Heat-bath dynamics of sequences of 5 letters with forbidden neighbours

Each site of an infinite chain holds one of a, b, c, d, e. There may be no string ae, bd, cc, db, dd, de, ea, ed or ee. All allowed configurations have equal weight. At rate 1 each site is redrawn given all the others. Bound the generator's gap Δ in equilibrium.

All bounds are rounded outwards (lower ones down, upper ones up). The percentage width comes from the printed bounds, as does the percentage after “at least”, which is rounded down.

Minus the generator is H = Σhᵢ, with projectors hᵢ = 1 − (conditional average over site i). In each context, with a dot for that site, the odds of a:b:c:d:e are
1:1:1:1:0 in a·a
1:1:1:0:0 in a·b b·a
1:1:0:1:0 in a·c c·a
1:0:1:0:0 in a·d b·d d·a d·b d·d
0:1:1:0:0 in a·e b·e e·a e·b e·e
1:1:1:0:1 in b·b
1:1:0:0:1 in b·c c·b
1:1:0:1:1 in c·c
Elsewhere its value is forced.
The moves connect all fillings of 2 or more sites, so only constants are invariant.

Path coupling gives Δ ≥ κ if a one-site difference between two copies always heals faster, by κ, than it spreads. The same update rule extends to forbidden configurations, so the copies may pass through those. The difference heals at rate 1, and spreads at the total variation by which it shifts a neighbour's law. When the site beyond is a, b, c, d, e, that is:
difference | either side | worst total
a/b | 1/4, 1/4, 1/3, 0, 0 | 2/3
a/c | 1/4, 1/3, 1/4, 1/2, 1/2 | 1
a/d | 1/2, 1/3, 2/3, 0, 1/2 | 4/3
a/e | 1/2, 1/3, 2/3, 1/2, 0 | 4/3
b/c | 1/3, 1/4, 1/4, 1/2, 1/2 | 1
b/d | 1/3, 1/2, 2/3, 0, 1/2 | 4/3
b/e | 1/3, 1/2, 2/3, 1/2, 0 | 4/3
c/d | 2/3, 2/3, 3/4, 1/2, 1 | 2
c/e | 2/3, 2/3, 3/4, 1, 1/2 | 2
d/e | 1/2, 1/2, 1, 1/2, 1/2 | 2
So κ = 1 − 2 = −1, which fails.

H² is H plus anticommutators, and only nearby ones can be negative. They obey {hᵢ,hⱼ} ≥ −c(hᵢ + hⱼ), with c the largest canonical correlation below 1 between the two sites, given the rest. The leading cases, one for each nonzero value:
context | joint weights | c²
a··a | [[1,1,1,1,0], [1,1,1,0,0], [1,1,0,1,0], [1,0,1,0,0], [0,0,0,0,0]] | (4x − 1)(1296x² − 81x + 1) = 0, x = 1/4
a··c | [[1,1,0,1,0], [1,1,0,0,1], [1,1,0,1,1], [1,0,0,0,0], [0,0,0,0,0]] | (6x − 1)(288x² − 58x + 1) = 0, x = (29 + √553)/288
a··d | [[1,0,1,0,0], [1,0,1,0,0], [1,0,0,0,0], [1,0,1,0,0], [0,0,0,0,0]] | 1/8
a··e | [[0,1,1,0,0], [0,1,1,0,0], [0,1,0,0,0], [0,0,1,0,0], [0,0,0,0,0]] | 1/3
So c ≤ 0.578: H² ≥ (1 − 2c)H has coefficient −0.156 and fails.

The transfer matrix on a, b, c, d, e is [[1,1,1,1,0], [1,1,1,0,1], [1,1,0,1,1], [1,0,1,0,0], [0,1,1,0,0]]. From (x + 1)x(x − 1)(x² − 2x − 5) = 0 its top eigenvalue is 1 + √6, with eigenvector (1, 1, 0.8990, 0.5505, 0.5505). Unrounded, these give P(aa) = 0.085, P(ab) = 0.085, P(ac) = 0.076, P(ad) = 0.047, P(ba) = 0.085, P(bb) = 0.085, P(bc) = 0.076, P(be) = 0.047, P(ca) = 0.076, P(cb) = 0.076, P(cd) = 0.042, P(ce) = 0.042, P(da) = 0.047, P(dc) = 0.042, P(eb) = 0.047, P(ec) = 0.042.

Upper bounds. A test function Σₓe^(ikx)uₓ gives Δ ≤ f/S, its Dirichlet form over its variance, per site. Below, [w] is 1 where the string w occurs and 0 elsewhere. For u = [c] at k = π, f sums probability × rate × |change|² over one direction of each move that contributes: a(c→a)a 0.02461 × 1/4 × 1; a(c→a)b 0.02461 × 1/3 × 1; a(c→a)d 0.01355 × 1/2 × 1; a(c→b)a 0.02461 × 1/4 × 1; a(c→b)b 0.02461 × 1/3 × 1; a(c→b)e 0.01355 × 1/2 × 1; a(d→c)a 0.02461 × 1/4 × 1; b(c→a)a 0.02461 × 1/3 × 1; b(c→a)b 0.02461 × 1/4 × 1; b(c→a)d 0.01355 × 1/2 × 1; b(c→b)a 0.02461 × 1/3 × 1; b(c→b)b 0.02461 × 1/4 × 1; b(c→b)e 0.01355 × 1/2 × 1; b(e→c)b 0.02461 × 1/4 × 1; d(c→a)a 0.01355 × 1/2 × 1; d(c→a)b 0.01355 × 1/2 × 1; d(c→a)d 0.007460 × 1/2 × 1; e(c→b)a 0.01355 × 1/2 × 1; e(c→b)b 0.01355 × 1/2 × 1; e(c→b)e 0.007460 × 1/2 × 1. S is the Fourier sum of the covariances at all distances, and both come from unrounded values. The best few distinct bounds from each length of string, with k the best multiple of π/2 or π/3 for each u:
u | mean | covariance at distance 0, 1, … | k | S | f | Δ ≤
[c] | 0.237 | 0.181, −0.0560, 0.0235 | π | 0.3739 | 0.1314 | 0.352
[d] | 0.0888 | 0.0809, −0.00788, 0.00704 | π | 0.1162 | 0.06288 | 0.542
[a] − [c] | 0.0562 | 0.526, −0.0709, 0.0421 | π | 0.798 | 0.425 | 0.533
[c] − [d] | 0.148 | 0.304, −0.106, 0.0482 | π | 0.677 | 0.207 | 0.306
[ad] | 0.0467 | 0.0446, −0.00218, 0.00174 | π | 0.05245 | 0.05049 | 0.963
[cd] | 0.0420 | 0.0403, −0.00177, 0.00177 | π | 0.0499 | 0.0470 | 0.942
Optimizing u on 2, 3, 4 sites (11, 40, 136 parameters, 0.04 s) gives Δ ≤ 0.269, 0.260, 0.259 at k = π.

Lower bounds. Let εₘ be the least nonzero level of m consecutive terms with the worst fixed boundary. Terms more than 1 apart commute, so their products are ≥ 0, and ‖h‖ ≤ 1. Squaring the block and adding its translates, as Knabe did, then gives Δ ≥ (mεₘ − 1)/(m − 1). Gosset and Mozgunov's weights j(m + 1 − j) on the terms give (25/21)(ε₄ − 1/5) at m = 4. A semidefinite program also finds a γ for which H² − γH splits into positive m-term pieces and positive distant products, so Δ ≥ γ.
m | largest matrix | εₘ ≥ | that boundary | Knabe | Gosset–Mozgunov | unknowns in the program | γ | seconds
2 | 12 | 0.4226 | a…e | none | none | 46 | fails (≈ −0.019) | 0.04
3 | 42 | 0.3915 | a…a | 0.0872 | 0.127 | 752 | 0.238 | 0.4
4 | 143 | 0.3520 | a…a | 0.136 | 0.180 | – | not run | 0.09

So 0.238 ≤ Δ ≤ 0.259, a width of 8.1% of the upper bound. The level ε₄ exceeds Δ by at least 35%.